Cutting the dication of p-xylylene into fragments: lower bounds in the Hubbard model

The neutral parent is C₈H₈, with the SMILES C=C1C=CC(=C)C=C1. Its eight carbons, numbered in that order, have one π orbital each, and the eight bonds are 1–2–3–4–5–6, 7–8, 2–8 and 5–7. The Hamiltonian is H = −t Σ hᵢⱼ + U Σ nᵢ↑nᵢ↓, where hᵢⱼ = Σσ (c†ᵢσ cⱼσ + h.c.) hops along a bond. Here t = 1 and U = 3, so energies are in units of t.

We bound E₀, the lowest energy of this finite lattice model with six π electrons, using interacting pieces of at most six atoms.

Bounds are rounded outwards (lower ones down, upper ones up), unless marked “about”. Gaps and percentages come from the printed numbers.

From above, the best determinant found, with Sᶻ = 1, gives −5.821 and a Lanczos vector of spin 0 over 3136 determinants gives E₀ ≤ −6.653, with a hopping energy of −8.36. For a lower bound, put xᵢ = nᵢ − 1 and qᵢ = xᵢ²/2. Since Σxᵢ = −2, the on-site terms equal 3Σqᵢ − 3, and any multiple μ(Σxᵢ + 2) can be subtracted. If H is cut into pieces, E₀ is at least the sum of their lowest eigenvalues, each taken over all electron numbers N and spins S (Anderson's bound).

Start with the stars (an atom and its neighbours). A piece that lies inside a larger one is dropped. Each term is shared equally among those of the six pieces that contain it. Here μ = −0.6, which leaves a constant of −1.8. Like pieces share a row.

piece | how many | N, S | energy ≥
−h₁₂ − 0.5(h₂₃ + h₂₈) + 3q₁ + q₂ + q₃ + q₈ + 0.6x₁ + 0.2(x₂ + x₃ + x₈) | 2 | 4, 1 | −1.617
−0.5(h₂₃ + h₃₄) + q₂ + q₃ + q₄ + 0.2(x₂ + x₃ + x₄) | 4 | 3, 1/2 | −0.911

So E₀ ≥ −1.8 − 2×1.617 − 4×0.911 = −8.678. The pieces' ground states disagree: ⟨h₂₃⟩ is 0.79 in {1, 2, 3, 8} but 1.30 in {2, 3, 4} (the symmetry-averaged trial state has 0.88), and ⟨q₃⟩ is 0.055 in {1, 2, 3, 8} but 0.170 in {2, 3, 4} (the trial state has 0.173). Moving a little of a term to the piece where it contributes the higher energy raises the sum.

The next table tunes the shares, then adds a free-electron piece that spans the whole graph (its minimum is −Σ|one-electron levels|), and then lets overlapping pieces trade terms Sᵢ·Sⱼ, xᵢxⱼ and longer hops that cancel in the sum. Each entry has its own tuned μ. A linking piece is a bond that those rings miss, with its neighbours if that makes at most six.

pieces | how many | atoms in each | equal | tuned | free piece | trades | gap/hopping energy | seconds
bonds | 8 | 2 | −10.279 | −10.007 | −8.288 | −8.288 | 20% | 0.5
stars | 6 | 3–4 | −8.227 | −7.575 | −7.559 | −7.290 | 7.6% | 1.0
connected triples | 10 | 3 | −8.880 | −8.535 | −7.894 | −7.516 | 10% | 1
hexagons with linking pieces | 3 | 4–6 | −7.662 | −7.096 | −7.096 | −6.968 | 3.8% | 5.3
connected sets of four | 12 | 4 | −8.065 | −7.412 | −7.411 | −7.109 | 5.5% | 2.4
bonds with all their neighbours | 6 | 4–5 | −7.797 | −7.117 | −7.117 | −6.937 | 3.4% | 1.9

For the bonds with all their neighbours, the three steps remove 59%, 0% and 16% of the equal shares' gap. The bonds with all their neighbours end above the hexagons with linking pieces, although the latter have up to six atoms. Without the free piece, the tuned bonds do worse than simply dropping U, which gives about −9.30.

Here is a whole certificate on the bonds with all their neighbours, with the shares from the column “trades” rounded. Here μ = −1.31, which leaves a constant of −0.38. Copies are images under the symmetries of H. A piece's slack is its mean in the symmetry-averaged trial state less its bound.

piece | copies | N, S | energy ≥ | slack
−0.47h₁₂ − 0.05h₁₃ − 0.02h₁₄ + 0.05h₁₈ − 0.36h₂₃ − 0.12h₂₄ − 0.29h₂₈ − 0.23h₃₄ − 0.01(h₃₈ + h₄₈) + 1.5q₁ + 1.42q₂ + 1.31q₃ + 0.38q₄ + 0.03q₈ + 0.65x₁ + 0.55x₂ + 0.31x₃ + 0.09x₄ + 0.04x₈ + 0.05x₁x₃ − 0.05x₁x₈ + 0.12x₂x₃ + 0.01x₂x₄ − 0.01x₂x₈ − 0.02x₃x₄ − 0.07S₂·S₃ + 0.14S₂·S₈ − 0.16S₃·S₄ | 4 | 4, 0 | −0.985 | 0.045
−0.27(h₂₃ + h₄₅) + 0.19(h₂₄ + h₃₅) − 0.06h₂₅ − 0.56h₃₄ + 0.08(q₂ + q₅) + 1.28(q₃ + q₄) + 0.05(x₂ + x₅) + 0.85(x₃ + x₄) − 0.11(x₂x₃ + x₄x₅) − 0.01(x₂x₄ + x₃x₅) + 0.04x₃x₄ − 0.07(S₂·S₃ + S₄·S₅) + 0.32S₃·S₄ | 2 | 3, 1/2 | −1.013 | 0.037
−0.06(h₁₂ + h₅₆) + 0.02(h₁₄ + h₁₇ + h₃₄ + h₃₆ + h₃₇ + h₃₈ + h₄₇ + h₄₈ + h₆₈ + h₇₈) − 0.08(h₂₃ + h₂₈ + h₄₅ + h₅₇) − 0.07(h₂₄ + h₂₇ + h₃₅ + h₅₈) + 0.12h₂₅ + 0.01(x₁ + x₆) + 0.11(x₂ + x₅) + 0.02(x₃ + x₄ + x₇ + x₈) | 1 | free | −0.609 | 0.048

So E₀ ≥ −0.38 − 4×0.985 − 2×1.013 − 0.609 = −6.955. The slacks of all copies add up to 0.302, which is this certificate's gap, and 60% of that lies in the piece on {1, 2, 3, 4, 8} and its images. The best entry in the table of all the cuts gives −6.937 ≤ E₀ ≤ −6.653.